The critical coupling of a confined well on the line

(a) A particle on the line is kept in |x| < 1, with ψ = 0 at |x| = 1. It has H = p² − λv, with ħ = 1 and v = 1 + x⁴. Enclose the coupling λ₁ above which it has a negative level.
(b) As in (a), with v = 1 + 2x⁴.
(c) As in (a), with v = 1 + 3x⁴.

Bounds are rounded outwards (lower ones down, upper ones up), and β is rounded up. Gaps and percentages come from the rounded numbers as printed.

(a) The lowest state f is even, so work on 0 < x < 1. The wall sets f(1) = 0. Let G invert f ↦ −f″; here Gxⁿ = (1 − xⁿ⁺²)/((n + 1)(n + 2)). Then 1/λ₁ is the top eigenvalue of the positive Birman–Schwinger operator K = Gv. The trace of K is (Gv)(0) = 1/2 + 1/30 = 8/15, so λ₁ ≥ 15/8 = 1.875.

For f > 0 and g = Kf, −g″ = vf, so Barta's inequality and the Rayleigh quotient of g give inf f/g ≤ λ₁ ≤ ∫vfg/∫vg². Integrals use ∫xⁿ = 1/(n + 1) with the weight.

With f = 1, vf = 1 + x⁴ and g = (1/30)h, where h = 16 − 15x² − x⁶.
  (1 − x)(1 + x)(16 + x² + x⁴)(f/g − 15/8) = 225x²/8 + 15x⁶/8 ≥ 0
  ∫vfh = 16 − 5 + 16/5 − 16/7 − 1/11 = 4552/385
  ∫vh² = 256 − 160 + 481/5 − 512/7 + 85/3 − 32/11 + 31/13 + 1/17 = 37503296/255255
So λ₁ ≥ 15/8 = 1.875 and λ₁ ≤ 30·(4552/385)/(37503296/255255) < 2.415.

By the trace, K's other eigenvalues are at most 8/15 − 2343956/5658705 ≤ 0.12 = β. This f has ∫vf² = 1 + 1/5 = 6/5, and Temple's inequality for K gives λ₁ ≥ (∫vfg − β∫vf²)/(∫vg² − β∫vfg) = (2276/5775 − 0.12·(6/5))/(9375824/57432375 − 0.12·(2276/5775)) > 2.156.

So 2.156 ≤ λ₁ ≤ 2.415, a gap of 11% of λ₁ itself. Numerically (uncertified) λ₁ ≈ 2.3683. On the same scale the lower bounds 1.875, 1.875 and 2.156 miss it by 21%, 21% and 9.0%, and the upper by 2.0%.

(b) The trace of K is (Gv)(0) = 1/2 + 1/15 = 17/30, so λ₁ ≥ 30/17 > 1.764.

With f = 1, vf = 1 + 2x⁴ and g = (1/30)h, where h = 17 − 15x² − 2x⁶.
  (1 − x)(1 + x)(17 + 2x² + 2x⁴)(f/g − 7/4) = 1/4 + 105x²/4 + 7x⁶/2 ≥ 0
  ∫vfh = 17 − 5 + 34/5 − 32/7 − 4/11 = 5338/385
  ∫vh² = 289 − 170 + 803/5 − 1088/7 + 170/3 − 136/11 + 124/13 + 8/17 = 45558808/255255
So λ₁ ≥ 7/4 = 1.75 and λ₁ ≤ 30·(5338/385)/(45558808/255255) < 2.331.

By the trace, K's other eigenvalues are at most 17/30 − 11389702/26543205 ≤ 0.14 = β. This f has ∫vf² = 1 + 2/5 = 7/5, and Temple's inequality for K gives λ₁ ≥ (∫vfg − β∫vf²)/(∫vg² − β∫vfg) = (2669/5775 − 0.14·(7/5))/(11389702/57432375 − 0.14·(2669/5775)) > 1.992.

So 1.992 ≤ λ₁ ≤ 2.331, a gap of 15% of λ₁ itself. Numerically (uncertified) λ₁ ≈ 2.2739. On the same scale the lower bounds 1.764, 1.750 and 1.992 miss it by 22%, 23% and 12%, and the upper by 2.5%.

(c) The trace of K is (Gv)(0) = 1/2 + 1/10 = 3/5, so λ₁ ≥ 5/3 > 1.66.

With f = 1, vf = 1 + 3x⁴ and g = (1/10)h, where h = 6 − 5x² − x⁶.
  (1 − x)(1 + x)(6 + x² + x⁴)(f/g − 5/3) = 25x²/3 + 5x⁶/3 ≥ 0
  ∫vfh = 6 − 5/3 + 18/5 − 16/7 − 3/11 = 6208/1155
  ∫vh² = 36 − 20 + 133/5 − 192/7 + 85/9 − 36/11 + 31/13 + 3/17 = 18305024/765765
So λ₁ ≥ 5/3 > 1.66 and λ₁ ≤ 10·(6208/1155)/(18305024/765765) < 2.25.

By the trace, K's other eigenvalues are at most 3/5 − 143008/321555 ≤ 0.16 = β. This f has ∫vf² = 1 + 3/5 = 8/5, and Temple's inequality for K gives λ₁ ≥ (∫vfg − β∫vf²)/(∫vg² − β∫vfg) = (3104/5775 − 0.16·(8/5))/(4576256/19144125 − 0.16·(3104/5775)) > 1.83.

So 1.83 ≤ λ₁ ≤ 2.25, a gap of 19% of λ₁ itself. Numerically (uncertified) λ₁ ≈ 2.184. On the same scale the lower bounds 1.66, 1.66 and 1.83 miss it by 24%, 24% and 16%, and the upper by 3.0%.